Temple and Lehmann bounds for the attractive Hellmann potential in the p wave

In the continuum in three dimensions, H = −½∇² + V(r) in atomic units, with V(r) = −(1 + 0.5e^(−0.2r))/r. Bound the lowest level E with ℓ = 1, using N-term polynomials in r times r² e^(−0.7r) or in r² times r² e^(−0.09r²) as reduced radial functions. Errors are relative to the binding energy.

Bounds are rounded outwards (lower ones down, upper ones up), and Temple's parameter ρ is rounded down. Errors and the gap come from the printed numbers; errors marked "under" are worst cases, rounded up.

Temple's bound, E ≥ ⟨H⟩ − σ²/(ρ − ⟨H⟩) with σ² = ⟨H²⟩ − ⟨H⟩², follows from (H − E)(H − ρ) ≥ 0. It needs a ρ above ⟨H⟩ and no higher than the rest of this sector's spectrum. Interval arithmetic shows V + 1/r² ≥ 0.061117 + 0.0050135232/sinh²(0.073r) − 0.103295 coth(0.073r). That Eckart potential, a constant plus ½[s(s − 1)α²/sinh²(αr) − bα coth(αr)] with α = 0.073, s = 1.96 and b = 2.83, adds ½[−b²/(2n + 2s)² − α²(n + s)²] to that constant for n nodes. It therefore has its second level at 0.061117 + ½[−(2.83/5.92)² − 0.21608²] ≈ −0.0765, so take ρ = −0.077. For reference, node counting gives −0.207842969 < E < −0.207842968. The tables give the N-term Ritz upper bound, that state's variance and Temple bound, and Lehmann's lower bound. Brackets give errors from the middle of the node count's interval.

For u = r² e^(−0.7r), Hu/u = 0.4/r − 0.245 − 0.5e^(−0.2r)/r. ⟨1/r⟩ = 7/20 = 0.35 and ⟨e^(−0.2r)/r⟩ = 16807/81920 ≈ 0.2051636, so ⟨H⟩ ≈ −0.2075818. The square is 0.16/r² − 0.196/r + 0.060025 − 0.4e^(−0.2r)/r² + 0.245e^(−0.2r)/r + 0.25e^(−0.4r)/r², so ⟨H²⟩ ≈ 0.0261333 − 0.0686000 + 0.0600250 − 0.0437682 + 0.0502651 + 0.0192124 ≈ 0.0432676 and σ² ≈ 0.0001774. Temple subtracts 0.0001774/0.1306 ≈ 0.001358.
With u normalized and ru added, the matrices of 1, H and H² are S ≈ [[1, 3.57143], [3.57143, 15.3061]], H ≈ [[−0.207582, −0.731454], [−0.731454, −2.62285]] and G ≈ [[0.0432676, 0.15494], [0.15494, 0.607064]]. From the unrounded entries, Ritz's equation is λ² + 0.22557494λ + 0.0036965597 ≈ 0. Lehmann's bound, the best Temple bound in the span, is the root below ρ of det(G − ρH − λ(H − ρS)), here λ² − 0.11520006λ − 0.067192534 ≈ 0.
N | Ritz | its σ² | its Temple bound | Lehmann
1 | −0.20758 (0.13%) | 0.000177 | −0.2090 (0.56%) | −0.2090 (0.56%)
2 | −0.207784 (0.028%) | 0.0000519 | −0.20819 (0.17%) | −0.207938 (0.046%)
3 | −0.2078411 (0.00090%) | 2.73×10⁻⁶ | −0.207862 (0.0092%) | −0.2078467 (0.0018%)
4 | −0.20784286 (0.000052%) | 2.09×10⁻⁷ | −0.2078445 (0.00074%) | −0.20784322 (0.00012%)
6 | −0.20784296788 (under 6×10⁻⁷%) | 1.15×10⁻⁹ | −0.2078429767 (3.9×10⁻⁶%) | −0.2078429701 (under 2×10⁻⁶%)
At N = 6 (80 ms), the Ritz state's innermost 1% of probability carries 76% of σ², and its outermost 1% carries 4%.

For u = r² e^(−0.09r²), Hu/u = −1/r + 0.45 − 0.0162r² − 0.5e^(−0.2r)/r. ⟨1/r⟩ = 0.4√2/√π ≈ 0.319154, ⟨r²⟩ = 125/9 ≈ 13.8889 and ⟨e^(−0.2r)/r⟩ ≈ 0.174880, so ⟨H⟩ ≈ −0.181594. The square is 1/r² − 0.9/r + 0.2025 + 0.0324r − 0.01458r² + 0.00026244r⁴ + e^(−0.2r)/r² − 0.45e^(−0.2r)/r + 0.0162r e^(−0.2r) + 0.25e^(−0.4r)/r², so ⟨H²⟩ ≈ 0.120000 − 0.287238 + 0.202500 + 0.114895 − 0.202500 + 0.070875 + 0.072230 − 0.078696 + 0.026936 + 0.011370 ≈ 0.050372 and σ² ≈ 0.01740. Temple subtracts 0.01740/0.1046 ≈ 0.1663.
Adding r²u gives S ≈ [[1, 13.8889], [13.8889, 270.062]], H ≈ [[−0.181594, −2.5025], [−2.5025, −31.3369]] and G ≈ [[0.0503723, 0.594881], [0.594881, 9.75812]]. From the unrounded entries, Ritz's equation is λ² + 0.140806λ − 0.00741181 ≈ 0. Lehmann's is λ² + 0.000872641λ − 0.110970 ≈ 0.
N | Ritz | its σ² | its Temple bound | Lehmann
1 | −0.18159 (13%) | 0.01740 | −0.348 (67%) | −0.348 (67%)
2 | −0.1816 (13%) | 0.01763 | −0.351 (69%) | −0.334 (61%)
3 | −0.1979 (4.8%) | 0.0134 | −0.309 (49%) | −0.269 (29%)
4 | −0.1987 (4.4%) | 0.01365 | −0.311 (50%) | −0.267 (28%)
6 | −0.2031 (2.3%) | 0.0115 | −0.295 (42%) | −0.246 (18%)
8 | −0.2050 (1.4%) | 0.00978 | −0.282 (36%) | −0.234 (13%)
At N = 8 (1.9 s), the Ritz state's innermost 1% of probability carries 71% of σ², and its outermost 1% carries 2%.

With ρ = −0.077, the tables give at best −0.2078429701 ≤ E ≤ −0.20784296788, a gap of 1.1×10⁻⁶%.